Building Bazley's bound for ¹Σg⁺, ³Σu⁺ and ¹Σu⁺ in Ne₂¹⁸⁺ at R = 0.4 bohr

Two electrons move in the continuum around fixed nuclei: Ne(1) and Ne(2) are a distance R apart, where R = 0.4. In atomic units Ĥ = h₁ + h₂ + 1/r₁₂, with h = −∇²/2 − 10/r_Ne(1) − 10/r_Ne(2). Energies omit the nuclear repulsion, 100/0.4 = 250. The point group is D∞h, of whose rotations about the z axis only multiples of 45° are used to sort the states. In each of the sectors ¹Σg⁺ (totally symmetric), ³Σu⁺ (transforming like z) and ¹Σu⁺, the levels are E₀ ≤ E₁ ≤ …, with each multiplet counted once. Which configurations carry the lower bound on E₀?

Bounds are rounded outwards (lower ones down, upper ones up). Gaps and percentages come from the printed numbers.

The states of h below −10.1 are counted by the eigenvalues above 1 of its Birman–Schwinger kernel. Expanding that in 1300 Sturmians, with a bound on the rest, shows that eigenvalue number 30 is at most 0.964, so there are only 29: 5×σg + 4×σu + 4×πu + 2×πg + 2×δg + δu + φu. Gaussian orbitals |i⟩ approximate those, and 2×σg + πg + σu + πu more, marked °, allow for correlation. Bounds on their residuals prove h ≥ Σ eᵢ|i⟩⟨i| − 10.1(1 − P), where P projects on all 36. These are the main ones used below, with their radius about the centre of charge and their e:

orbital | √⟨r²⟩ | e
1σg | 0.236 | −79.625
1σu | 0.265 | −69.577
2σg | 0.562 | −28.854
3σg | 0.41 | −28.577
2σu | 0.64 | −24.514
4σg | 1.1 | −15.100
5σg | 0.93 | −14.888
4σu | 1.2 | −13.131
6σg° | 0.65 | −7.071
7σg° | 0.55 | −5.659
5σu° | 0.62 | −2.410

Without repulsion a configuration has its bare energy, the sum of its e. A state with an electron outside P is only known to lie above −79.625 − 10.1 = −89.725, a ceiling on every bound from these orbitals. Bazley's projection restores part of the repulsion: by Cauchy–Schwarz, 1/r₁₂ is at least the operator that is (Q r₁₂ Q)⁻¹ on a set Q of configurations and 0 elsewhere, so that replacement lowers every level. A bound is set either by an eigenvalue of the matrix inside Q or by something left outside. Q starts from the lowest configuration. Each later step adds the lowest one outside if that holds the bound down, and otherwise the one that gains most at that step. The first few give a certificate: with their bare energies D on a diagonal and a rounded matrix M ≥ Q r₁₂ Q, completing squares in D + M⁻¹ − x leaves as many negative ones as there are eigenvalues below x. That is done with the exact M⁻¹ and shown rounded, without terms under 0.0005, and rounding M and x can leave it a little below the table's row for the same configurations. The conclusions use each table's last row, and not these short certificates.

¹Σg⁺ has 7·8/2 (σg⊗σg) + 5·6/2 (σu⊗σu) + 5·6/2 (πu⊗πu) + 3·4/2 (πg⊗πg) + 2·3/2 (δg⊗δg) + 1·2/2 (δu⊗δu) + 1·2/2 (φu⊗φu) = 69 configurations. From above, 128 correlated Gaussians give −154.8721, which leaves 4.3779 to recover from bare (1σg)².

added to Q | its bare energy | bound set by | E₀ ≥ | recovered
(1σg)² | −79.625 − 79.625 = −159.250 | Q's matrix | −155.935 | 75.7%
(1σu)² | −69.577 − 69.577 = −139.154 | Q's matrix | −155.583 | 83.8%
1σg 2σg | −79.625 − 28.854 = −108.479 | Q's matrix | −155.505 | 85.5%
1σg 7σg° | −79.625 − 5.659 = −85.284 | Q's matrix | −155.474 | 86.3%
1σg 4σg | −79.625 − 15.100 = −94.725 | Q's matrix | −155.443 | 87.0%
1σg 6σg° | −79.625 − 7.071 = −86.696 | Q's matrix | −155.399 | 88.0%
1σu 2σu | −69.577 − 24.514 = −94.091 | Q's matrix | −155.377 | 88.5%
all 69 |  | Q's matrix | −155.169 | 93.2%

For the first three, with x = −155.523:

rows of M | rows of M⁻¹, to four decimals | diagonal of D + M⁻¹ − x
0.303  −0.107  −0.063 | 3.8042  1.2004  0.3845 | 0.0772
−0.107  0.333  0.019 | 1.2004  3.3876  0.0200 | 19.7566
−0.063  0.019  0.564 | 0.3845  0.0200  1.8153 | 48.8593

The quadratic form is about 48.859(v₃ + 0.008v₁)² + 19.757(v₂ + 0.061v₁)² + 0.0012v₁². Outside Q nothing is below 1σg 3σg at −108.202, so E₀ ≥ −155.523, against the table's −155.505.

³Σu⁺ has 7·5 (σg⊗σu) + 5·3 (πu⊗πg) + 2·1 (δg⊗δu) = 52 configurations. From above, 128 correlated Gaussians give −146.5834, which leaves 2.6186 to recover from bare 1σg 1σu.

added to Q | its bare energy | bound set by | E₀ ≥ | recovered
1σg 1σu | −79.625 − 69.577 = −149.202 | Q's matrix | −146.852 | 89.7%
1σu 3σg | −69.577 − 28.577 = −98.154 | Q's matrix | −146.805 | 91.5%
1σu 2σg | −69.577 − 28.854 = −98.431 | Q's matrix | −146.775 | 92.7%
1σu 6σg° | −69.577 − 7.071 = −76.648 | Q's matrix | −146.749 | 93.7%
1σu 4σg | −69.577 − 15.100 = −84.677 | Q's matrix | −146.731 | 94.4%
1σu 5σg | −69.577 − 14.888 = −84.465 | Q's matrix | −146.711 | 95.1%
1σg 2σu | −79.625 − 24.514 = −104.139 | Q's matrix | −146.698 | 95.6%
all 52 |  | Q's matrix | −146.651 | 97.4%

For the first three, with x = −146.785:

rows of M | rows of M⁻¹, to four decimals | diagonal of D + M⁻¹ − x
0.427  −0.064  −0.056 | 2.4209  0.3243  0.2316 | 0.0039
−0.064  0.477  0.001 | 0.3243  2.1399  0.0274 | 50.7709
−0.056  0.001  0.584 | 0.2316  0.0274  1.7345 | 50.0885

The quadratic form is about 50.771(v₂ + 0.006v₁ + 0.001v₃)² + 50.088(v₃ + 0.005v₁)² + 0.0008v₁². Outside Q nothing is below 1σg 2σu at −104.139, so E₀ ≥ −146.785, against the table's −146.775.

¹Σu⁺ has 7·5 (σg⊗σu) + 5·3 (πu⊗πg) + 2·1 (δg⊗δu) = 52 configurations. From above, 128 correlated Gaussians give −142.8987, which leaves 6.3033 to recover from bare 1σg 1σu.

added to Q | its bare energy | bound set by | E₀ ≥ | recovered
1σg 1σu | −79.625 − 69.577 = −149.202 | Q's matrix | −144.485 | 74.8%
1σu 3σg | −69.577 − 28.577 = −98.154 | Q's matrix | −144.384 | 76.4%
1σg 2σu | −79.625 − 24.514 = −104.139 | Q's matrix | −144.316 | 77.5%
1σu 7σg° | −69.577 − 5.659 = −75.236 | Q's matrix | −144.249 | 78.6%
1σg 5σu° | −79.625 − 2.410 = −82.035 | Q's matrix | −144.153 | 80.1%
1σu 2σg | −69.577 − 28.854 = −98.431 | Q's matrix | −144.076 | 81.3%
1σg 4σu | −79.625 − 13.131 = −92.756 | Q's matrix | −143.981 | 82.8%
all 52 |  | Q's matrix | −143.641 | 88.2%

For the first three, with x = −144.34:

rows of M | rows of M⁻¹, to four decimals | diagonal of D + M⁻¹ − x
0.213  −0.044  0.049 | 4.8701  0.4726  −0.3373 | 0.0081
−0.044  0.417  −0.051 | 0.4726  2.4677  0.1615 | 48.6537
0.049  −0.051  0.636 | −0.3373  0.1615  1.6113 | 41.8123

The quadratic form is about 48.654(v₂ + 0.010v₁ + 0.003v₃)² + 41.812(v₃ − 0.008v₁)² + 0.0007v₁². Outside Q nothing is below 1σu 2σg at −98.431, so E₀ ≥ −144.34, against the table's −144.316.

Taking out of the full Q every configuration with an orbital of one symmetry lowers the bounds by:

orbitals | ¹Σg⁺ | ³Σu⁺ | ¹Σu⁺
σg | 4.081 (to bare (1σg)²) | 2.551 (to bare 1σg 1σu) | 5.561 (to bare 1σg 1σu)
σu | 0.476 | 2.551 (to bare 1σg 1σu) | 5.561 (to bare 1σg 1σu)
πu | 0.082 | 0.011 | 0.127
πg | 0.025 | 0.011 | 0.127
δg | under 0.001 | under 0.001 | under 0.001
δu | under 0.001 | under 0.001 | under 0.001
φu | under 0.001 | unused | unused

The full bounds took 12 s. In the vector that attains each (uncertified), the slack comes from the projected repulsion and from replacing h by e. Those two parts reach from the unrounded bound up to that vector's own true energy, and so need not add up to the gap to the Gaussians' upper bound. That gap is also given relative to the ionization energy (the ion's ground energy, from a separate trial function, less this level's upper bound: −79.608 + 154.872 = 75.264 for ¹Σg⁺, −79.608 + 146.583 = 66.975 for ³Σu⁺, −79.608 + 142.898 = 63.290 for ¹Σu⁺).

sector | leading weights | true − projected repulsion | ⟨h₁ + h₂⟩ − bare | gap
¹Σg⁺ | (1σg)² 0.993, (1σu)² 0.0057, 1σg 2σg 0.00018 | 4.2172 − 3.9413 = 0.2759 | 0.0369 | 0.2969 (0.39%)
³Σu⁺ | 1σg 1σu 0.999 | 2.5702 − 2.5414 = 0.0288 | 0.0407 | 0.0676 (0.10%)
¹Σu⁺ | 1σg 1σu 0.998, 1σg 2σu 0.00031 | 6.2240 − 5.4986 = 0.7254 | 0.0487 | 0.7423 (1.2%)